An exciton in an anisotropic sheet

The reduced masses along x and y are 1 and 2. In effective atomic units H = ½p_x² + 0.25p_y² − 1/r. Enclose E, the third level with even parity under x → −x and even parity under y → −y, in the 2D continuum.

Bounds are rounded outwards (lower ones down, upper ones up). Gaps and percentages come from the printed numbers.

Lowering every inverse mass to 0.5 leaves a Coulomb level with n = 5/2, so E ≥ −1/(2·0.5·2.5²) ≥ −0.1600.

To prove E ≥ ε, show that H − ε has at most two negative eigenvalues. For a share t of the kinetic energy, write H − ε = [t(p² + λ²)/2 − 1/r] + W. The bracket is diagonal in the Sturmians, which are Coulomb functions with the common exponent λ and ⟨1/r⟩ = 1. Its entries are tλn − 1, with n = radial nodes + |m| + ½, so only the first few are negative. W is a sum of squares ‖Xψ‖². Projecting each Xψ on a few Sturmians can only lower it, and leaves a finite matrix (Bazley–Fox).

Take t = 0.5, λ = 0.75 and ε = −0.1407, so that W = 0.25p_x² + 0.000075. Drop the last term, which is positive. Let c₁ to c₁₂ be ψ's coefficients on (n, abs(m)) = (1/2, 0), (3/2, 0), (5/2, 0), (5/2, 2), (7/2, 0), (7/2, 2), (9/2, 0), (9/2, 2), (9/2, 4), (11/2, 0), (11/2, 2), (11/2, 4). The bracket is nonnegative on all others, and on these it gives
  −0.8125c₁² − 0.4375c₂² − 0.0625c₃² − 0.0625c₄² + 0.3125c₅² + 0.3125c₆² + 0.6875c₇² + 0.6875c₈² + 0.6875c₉² + 1.0625c₁₀² + 1.0625c₁₁² + 1.0625c₁₂².
Projected on n ≤ 9/2, the term in p_x² adds
  0.04375(c₁ + (6/7)c₂ − (5/14)c₃ − (25√3/28)c₄ − (1/2)c₅ − (√15/4)c₆ − (9/14)c₇ − (9√5/28)c₈ − (5/14)c₁₀ − (√105/28)c₁₁)²
  + 0.08036(c₂ + (3/4)c₃ + (√3/8)c₄ − (7/12)c₅ − (7√15/24)c₆ − (3/4)c₇ − (3√5/8)c₈ − (5/12)c₁₀ − (√105/24)c₁₁)²
  + 0.1055(c₃ + (√3/6)c₄ + (5/9)c₅ + (√15/18)c₆ − c₇ − (√5/2)c₈ − (5/9)c₁₀ − (√105/18)c₁₁)²
  + 0.1130(c₄ + (7√5/45)c₆ − (√15/15)c₈ − (2√105/15)c₉ − (√35/45)c₁₁ − (2√105/45)c₁₂)²
  + 0.1042(c₅ + (√15/10)c₆ − c₁₀ − (√105/10)c₁₁)²
  + 0.1094(c₆ − (√7/7)c₁₁ − (2√21/7)c₁₂)².
The sum has the diagonal −0.769, −0.325, 0.0938, 0.168, 0.488, 0.600, 0.856, 0.906, 0.898, 1.22, 1.24, 1.27. Eliminating c₁₂ down to c₁ gives the pivots 1.27, 1.24, 1.20, 0.894, 0.888, 0.809, 0.565, 0.443, 0.127, 0.014, −0.447, −0.808. With only two negative pivots, E ≥ −0.1407.

Now every square is projected on n ≤ N + 1 and abs(m) ≤ max abs(m) + 1. The upper bound is Rayleigh–Ritz's on n ≤ N, with its own λ, and both are checked in interval arithmetic.
N | max abs(m) | functions | λ | t | lower | upper | gap/binding | seconds, given λ
5/2 | 2 | 4 | 0.75 | 0.49 | −0.144 | −0.1169 | 0.22 | 0.03
9/2 | 4 | 9 | 0.75 | 0.47 | −0.136 | −0.1231 | 0.10 | 0.03
13/2 | 6 | 16 | 0.75 | 0.46 | −0.1314 | −0.12437 | 0.056 | 0.03
19/2 | 9 | 30 | 0.75 | 0.45 | −0.1284 | −0.12478 | 0.029 | 0.03
27/2 | 10 | 54 | 0.75 | 0.45 | −0.1267 | −0.12488 | 0.015 | 0.04
39/2 | 12 | 98 | 0.75 | 0.44 | −0.12584 | −0.12491 | 0.0074 | 0.05
55/2 | 15 | 168 | 0.75 | 0.44 | −0.12540 | −0.12492 | 0.0038 | 0.09
79/2 | 19 | 310 | 0.75 | 0.44 | −0.12516 | −0.12493 | 0.0018 | 0.8
111/2 | 24 | 572 | 0.75 | 0.44 | −0.12505 | −0.12493 | 9.6e-4 | 0.7
The binding energy obeys 0.12493 ≤ −E ≤ 0.12505, and relative gaps use its lower end. The earlier lower bounds fall short of the best upper one by 28% (heaviest mass) and 13% (the worked projection).

At N = 79/2 and ε = −0.12516, W = 0.28p_x² + 0.03p_y² + 0.00141. Without the term in p_x², the bound is −0.174; without p_y², the bound is −0.136.

Keeping only the lowest angular momenta, at N = 79/2 and the same λ, with t searched afresh:
max abs(m) | its weight in ψ at N = 111/2 (uncertified) | lower | upper
0 | 0.5495 | −0.138 | −0.106
2 | 0.4374 | −0.12577 | −0.1231
4 | 0.0128 | −0.12518 | −0.12486
6 | 2.7e-4 | −0.12516 | −0.12492
8 | 5.4e-6 | −0.12516 | −0.12493

The best Ritz function's moments (uncertified) are ⟨1/r⟩ ≈ 0.250, ⟨x²⟩ ≈ 8.77, ⟨y²⟩ ≈ 27.1, ⟨p_x²⟩ ≈ 0.0885 and ⟨p_y²⟩ ≈ 0.323.

Other levels, bounded the same way:
sector | level | lower | upper | level − E ≥ | ≤
even in x, odd in y | 1 | −0.36813 | −0.36812 | −0.24320 | −0.24307
odd in x, even in y | 1 | −0.26051 | −0.26050 | −0.13558 | −0.13545
odd in x, odd in y | 1 | −0.11061 | −0.11059 | 0.01432 | 0.01446
even in x, even in y | 1 | −2.79604 | −2.79515 | −2.67111 | −2.67010

Varying the mass along y:
mass along y | binding at least | at most
0.6 | 0.06664 | 0.06670
1.4 | 0.09930 | 0.09937
2 | 0.12493 | 0.12505
2.8 | 0.15538 | 0.15566